Three neutrons in the 0f7/2 shell with pairing and a hexadecapole force: bounds on the ground state

Three neutrons occupy one j = 7/2 orbit, a finite basis of 8 states, as in the simplest model of ⁴³Ca on a ⁴⁰Ca core. In MeV,
H = −3 n₀ + 0.33 n₂ − 0.11 n₄ + 0.33 n₆,
where n_J counts the pairs of angular momentum J = 0, 2, …, 6. The pair energies are those of a hexadecapole–hexadecapole attraction, rounded, with a further 2 MeV of attraction for J = 0. Bound E, the lowest of the six levels with any total spin I.

After allowing for any numerical error, bounds are rounded outwards (lower ones down, upper ones up). Gaps and percentages come from the printed numbers.

⟨H⟩ depends only on the mean n_J ≥ 0, so minimizing it under any conditions that every state obeys bounds E from below. There are 3·2/2 = 3 pairs, so E ≥ 3·(−3) = −9. That minimum has n₀ = 3.

The square of the rank-k multipole operator (k = 1, …, 7) can't be negative. Recoupled into pairs, it is G_k = 3 + 2 Σ R_k(J) n_J ≥ 0, with R_k(J) = −8{7/2 7/2 J; 7/2 7/2 k} (a 6j symbol). With v particles unpaired (the seniority), the quasi-spin Casimir gives n₀ = (3 − v)(7 − v)/16. The levels divide into 1 with v = 1 and 5 with v = 3, so n₀ ≤ 3/4.

Of these 8 inequalities the minimum violates five. Each step imposes the violated one that raises the bound most. Only the closest runners-up are named, and bounds come from the unrounded minima.
1. Imposing n₀ ≤ 3/4 gives E ≥ −2.50, at n₀ = 3/4 and n₄ = 9/4. In its place, G₇ (which was −3.0) would give −4.34, G₁ (which was −3.0) would give −5.26 and G₅ (which was −3.0) would give −5.73.
2. G₅ = 3 − (6006 n₀ − 3146 n₂ + 2678 n₄ + 742 n₆)/3003 is −39/77 there. Imposing G₅ ≥ 0 gives E ≥ −2.39, at n₀ = 3/4, n₂ ≈ 0.261 and n₄ ≈ 1.99. In its place, G₁ (which was −0.14) would give −2.46.
3. G₁ = 3 − (126 n₀ + 102 n₂ + 46 n₄ − 42 n₆)/63 is −0.38 there. Imposing G₁ ≥ 0 gives E ≥ −2.32, at n₀ = 3/4, n₂ = 3/16, n₄ = 81/44 and n₆ ≈ 0.222.
Now all 8 hold. The linear program's multipliers give a certificate, in which no term after the first is negative in this sector. Using Σ n_J = 3,
H = −927/400 + (233/100) (3/4 − n₀) + (429/1400) G₅ + (243/1400) G₁ ≥ −927/400.
Leaving out one group at a time, the linear program falls to −3.63 without seniority and to −2.50 without the odd-rank G_k, and can spare the even-rank G_k.

Trial states in this sector bound E from above. The best vector in 6 determinants (10 ms), with n_J ≈ 0.75, 0.42, 0.75, 1.08, gives E ≤ −1.83. (The state of seniority 1 does as well, to two decimals.) The best vector's excess of 0.49 MeV over −2.32 comes from the certificate's terms (multiplier times value in the unrounded state), led by (429/1400)·1.00 for G₅ (63%) and (243/1400)·1.00 for G₁ (35%). The other 2% is rounding.

For O of the form a†a†a† (T1) or a†a†a (T2), the three-body terms of O†O + OO† ≥ 0 cancel, which leaves 16 matrix conditions on the n_J, of size ≤ 4. Step 3 violates four, above all T2 at rank 11/2. That one implies −12 n₀ + 39 n₂ − 5 n₄ + 10 n₆ ≥ 0, where step 3 has −8.7, and this cut alone gives −2.21. With all 16, a minimum (uncertified) has n_J ≈ 0.75, 0.35, 1.45, 0.45.
conditions | E ≥ | gap | time
sum rules | −9.00 | 351% | <1 ms
linear program | −2.32 | 24% | <1 ms
+ T1 | −2.32 | 24% | 20 ms
+ T2 | −2.15 | 16% | 40 ms
Gaps to the upper bound are shares of the 2.04 MeV of binding below 0.21, the mean energy of all states. So −2.15 ≤ E ≤ −1.83 MeV, with the lower bound from the T2 row, whose own certificate isn't printed.

At fixed I, Σ J(J + 1) n_J is fixed too, and each spin gets its own two lower bounds and upper bound.
I | levels | linear program | + T1, T2 | E ≤
3/2 | 1 | −0.05 | −0.05 | −0.04
5/2 | 1 | −0.21 | −0.15 | 0.92
7/2 | 1 | −2.14 | −2.01 | −1.83
9/2 | 1 | −0.09 | 0.03 | 0.14
11/2 | 1 | 0.13 | 0.15 | 0.74
15/2 | 1 | 0.69 | 0.69 | 0.70
The ground state lies at or below −1.83. Run on all 6 possible spins, the linear program proves that it has I = 7/2, the least bound among the rest being −0.21 at I = 5/2. The least of all the spins' bounds, at I = 7/2, sharpens the result to E ≥ −2.01 MeV.